Positive kernels for the spin-½ chain with Ising couplings (3/4)^(r − 1) and short-range XX bonds

Each site n ∈ ℤ has a spin Sₙ of length ½ (ħ = 1), and

H = Σₙ Σᵣ J(r) SᶻₙSᶻₙ₊ᵣ + Σₙ [SˣₙSˣₙ₊₁ + SʸₙSʸₙ₊₁],

with J(r) = (3/4)^(r − 1) for every r ≥ 1. Bound the ground-state energy per site, e, with no cut-off on the range.

Bounds are rounded outwards (lower ones down, upper ones up), and each term of a lower bound, such as the self-energy, is rounded down. Gaps and percentages come from the printed numbers.

For a block of ℓ adjacent spins with total spin T, let Q(ℓ) = (Tᶻ)² ≥ 0. Summed over positions, it holds each pair at distance r < ℓ with weight 2(ℓ − r), and each (Sᶻₙ)² with weight ℓ. Since J = 1, 3/4, 9/16, 27/64, 81/256, 243/1024, … is convex, the numbers a(ℓ) = [J(ℓ − 1) − 2J(ℓ) + J(ℓ + 1)]/2 are positive: a(4) = 9/512, a(5) = 27/2048, a(6) = 81/8192, a(7) ≈ 0.00742, …. Per site, the sum of a(ℓ)Q(ℓ) over ℓ ≥ 4 is ½G(0) (Sᶻₙ)² + Σᵣ G(r) SᶻₙSᶻₙ₊ᵣ, where G equals J for r ≥ 3 and continues inwards along a straight line, G(2) = 45/64, G(1) = 27/32 and G(0) = 63/64. G is called a positive kernel because this operator is nonnegative. Odd blocks have half-integer spin and Q ≥ 1/4, so it is even at least (1/4)[a(5) + a(7) + …] ≥ 0.0075.

Taking that operator out of H leaves J − G = 5/32 at r = 1 and 3/64 at r = 2, the short-range terms, and the self-energy −(63/128) (Sᶻₙ)² = −63/512. Apart from that constant, this is the sum of the translates of

K = (5/64) (Sᶻ₁Sᶻ₂ + Sᶻ₂Sᶻ₃) + (3/64) Sᶻ₁Sᶻ₃ + (1/2) (Sˣ₁Sˣ₂ + Sʸ₁Sʸ₂ + Sˣ₂Sˣ₃ + Sʸ₂Sʸ₃),

and so at least K's lowest level per site. The sectors of K begin at −0.3732 for total Sᶻ = ±½ (3 states) and 13/256 ≈ 0.051 for ±3/2 (1). So e ≥ −0.3732 − 0.1231 + 0.0075 = −0.4888.

A matrix-product state of bond dimension 24, with blocks of over 49 spins bounded piecewise by Cauchy–Schwarz, gives e ≤ −0.431. It has ⟨Q(4)⟩ = 0.32, ⟨Q(5)⟩ = 0.34, ⟨Q(6)⟩ = 0.34, ⟨Q(7)⟩ = 0.35 and ⟨Q(12)⟩ = 0.37. Its Σ a(ℓ)[⟨Q(ℓ)⟩ − min Q(ℓ)] over 4 ≤ ℓ ≤ 49 is 0.017, which is 29% of the gap from −0.431 down to −0.4888.

Using only blocks with ℓ ≥ 6 gives G(0), …, G(4) ≈ 0.7119, 0.6328, 0.5537, 0.4746, 0.3955, so J − G ≈ 0.3672, 0.1963, 0.0879, 0.0264. Sharing each remaining term unevenly among its copies on five spins gives

K = 0.1836 Sᶻ₂Sᶻ₃ + 0.1836 Sᶻ₃Sᶻ₄ + 0.1963 Sᶻ₂Sᶻ₄ + 0.04395 Sᶻ₁Sᶻ₄ + 0.04395 Sᶻ₂Sᶻ₅ + 0.0264 Sᶻ₁Sᶻ₅ + 0.2 (Sˣ₁Sˣ₂ + Sʸ₁Sʸ₂) + 0.3 (Sˣ₂Sˣ₃ + Sʸ₂Sʸ₃) + 0.3 (Sˣ₃Sˣ₄ + Sʸ₃Sʸ₄) + 0.2 (Sˣ₄Sˣ₅ + Sʸ₄Sʸ₅).

The sectors of K begin at −0.37732 for total Sᶻ = ±½, −0.255 for ±3/2 and 0.16945 for ±5/2. So e ≥ −0.3774 − 0.0890 (self-energy) + 0.0042 (odd blocks) − 0.0001 (rounding of the couplings) = −0.4623.

Below, couplings that fit in a cluster are bounded by minimizing over density matrices with equal left and right marginals. The longer ones are each set to their least value, −0.25 J(r), or absorbed in a kernel that equals J at those distances. It is the straight line, or an optimized one that may hold any squares of weighted sums of 25 adjacent spins and reweight the odd blocks. A gap is the distance to −0.431 as a fraction of |e| ≈ 0.431.

spins | ΣJ beyond the cluster | bond by bond | gap | straight line | gap | optimized | gap | its time
3 | 2.3 | −1.047 | 143% | −0.4887 | 13% | −0.486 | 13% | 0.08 s
4 | 1.7 | −0.971 | 125% | −0.4887 | 13% | −0.486 | 13% | 0.1 s
5 | 1.3 | −0.782 | 81% | −0.462 | 7.2% | −0.459 | 6.5% | 0.1 s
6 | 0.95 | −0.733 | 70% | −0.462 | 7.2% | −0.459 | 6.5% | 0.2 s
7 | 0.71 | −0.630 | 46% | −0.451 | 4.6% | −0.449 | 4.2% | 0.3 s
8 | 0.53 | −0.603 | 40% | −0.451 | 4.6% | −0.449 | 4.2% | 2 s

Altogether −0.449 ≤ e ≤ −0.431. The lower bound comes from the table's optimized entry for seven spins, by a separate certificate that is not printed. On eight spins the optimized kernel leaves a gap of 0.018, 9.6 times smaller than the 0.172 from bounding far bonds one by one. The kernels there, and the uncertified means of SᶻₙSᶻₙ₊ᵣ, are:

r | J | straight-line G | optimized G | mean with the optimized G | in the trial state
0 | – | 0.40 | 0.43 | – | –
1 | 1.0 | 0.37 | 0.41 | −0.116 | −0.113
2 | 0.75 | 0.33 | 0.39 | 0.008 | 0.008
3 | 0.56 | 0.30 | 0.35 | −0.022 | −0.017
4 | 0.42 | 0.27 | 0.31 | 0.008 | 0.007
5 | 0.32 | 0.23 | 0.27 | −0.022 | −0.008
6 | 0.24 | 0.20 | 0.22 | 0.008 | 0.005
7 | 0.18 | 0.17 | 0.18 | −0.116 | −0.006